Flux 0 or π in the Hubbard model on the two-leg ladder

Spin-½ electrons move on an infinite one-dimensional lattice with sites A and B in each cell. Each cell's bonds, with the far end's cell offset in brackets, are of two types:
  α (legs): A–A(1), B–B(1), with t = 1
  β (rungs): A–B, with t = 2
Each site has three bonds.

  H = −Σ_bonds t T_ij + Σ_sites U d_i,

with T_ij = Σ_σ (c†_iσ c_jσ + h.c.), n_i = n_i↑ + n_i↓ and d_i = n_i↑ n_i↓. Here U = 8. In a second model t has the opposite sign on B–B(1) and A–B, in every cell. Which has the lower ground-state energy per site e, at n = 1/4, 1/2, 3/4, 1 and 5/4 electrons per site?

Bounds are rounded outwards (lower ones down, upper ones up), and a tiny safety margin can shift even round values. Gaps come from the printed numbers.

Only the product of signs around a ring matters. The mean diagonal element of the k-th power of the matrix −t_ij sums closed walks of k steps. For k = 2 to 6 it is 6, 0, 70, 0 and 924 in the first model, and 6, 0, 38, 0 and 252 in the second, so rings of four sites tell them apart.

Lower bounds come from Anderson's argument. In a symmetry-averaged state equivalent terms have equal means, so one cell of H − μ Σ n_i has the same mean as any cluster operator h with the same total coefficient for each type of term. That mean is at least the lowest level of h over all particle numbers. All sites are equivalent. In the second model the symmetries may change signs of c, so within a type a hopping on a reversed bond counts with a minus sign. The coefficients are optimized on the sites A0 B0 A1 B1, and then on A0 B0 A1 B1 A2 B2 A3 B3, there with T_ij and S_i·S_j allowed on further pairs (S_i the spin at i), in 5 s a point. Sites are named by position, so B1 is site B of cell 1. Upper bounds are from matrix-product states of bond dimension up to 56. The gap between the two is given relative to the energy that the upper bound gains over uncorrelated sites, filled at random so as to minimize just the on-site terms.

For the first model at n = 3/4, with sites numbered from 1 as listed, the coefficients on four sites, at μ = 1.316, round to
  h = −2(T_13 + T_24)/2 − 2(T_12 + T_34)/2 + 16(d_1 + d_2 + d_3 + d_4)/4 − 2.632(n_1 + n_2 + n_3 + n_4)/4.
With 0, 1, 2, … electrons the lowest levels are about 0.00, −2.66, −4.735, −4.726, −4.735, −2.04, 0.63, 5.39, 10.74. The proved minimum gives e ≥ [−4.7348 + 1.316 × 1.5]/2 ≥ −1.381.

For the second, the coefficients on four sites, at μ = 0, round to
  h = −T_13 + T_24 + 2(T_12 + T_34)/2 + 8(d_1 + d_3)/2 + 8(d_2 + d_4)/2.
The levels are about 0.00, −1.41, −2.83, −2.998, −2.72, 1.00, 5.17, 10.59, 16.00. The proved minimum gives e ≥ −2.9980/2 = −1.499.

The table's other lower bounds, including all those on 8 sites, come from separate certificates that are not shown. Unless stated otherwise, what follows uses the better lower bound in each row.
n | model | lower bound, 4 sites | lower bound, 8 sites | upper bound | uncorrelated sites | gap
1/4 | first | −1.001 | −0.940 | −0.890 | 0 | 5.6%
1/4 | second | −0.708 | −0.708 | −0.673 | 0 | 5.2%
1/2 | first | −1.710 | −1.429 | −1.364 | 0 | 4.8%
1/2 | second | −1.415 | −1.249 | −1.216 | 0 | 2.7%
3/4 | first | −1.381 | −1.335 | −1.284 | 0 | 4.0%
3/4 | second | −1.499 | −1.327 | −1.258 | 0 | 5.5%
1 | first | −1.052 | −0.896 | −0.888 | 0 | 0.90%
1 | second | −1.361 | −1.060 | −1.052 | 0 | 0.76%
5/4 | first | 0.619 | 0.665 | 0.716 | 2.000 | 4.0%
5/4 | second | 0.501 | 0.673 | 0.742 | 2.000 | 5.5%

The second energy minus the first lies, at
  n = 1/4: between −0.708 + 0.890 = 0.182 and −0.673 + 0.940 = 0.267, so the first model is lower.
  n = 1/2: between −1.249 + 1.364 = 0.115 and −1.216 + 1.429 = 0.213, so the first model is lower.
  n = 3/4: between −1.327 + 1.284 = −0.043 and −1.258 + 1.335 = 0.077, so these bounds do not decide. The trial energies differ by 0.026.
  n = 1: between −1.060 + 0.888 = −0.172 and −1.052 + 0.896 = −0.156, so the second model is lower.
  n = 5/4: between 0.673 − 0.716 = −0.043 and 0.742 − 0.665 = 0.077, so these bounds do not decide. The trial energies differ by 0.026.
The 4-site bounds already decide n = 1/4. By continuity the two energies cross between n = 1/2 and 1.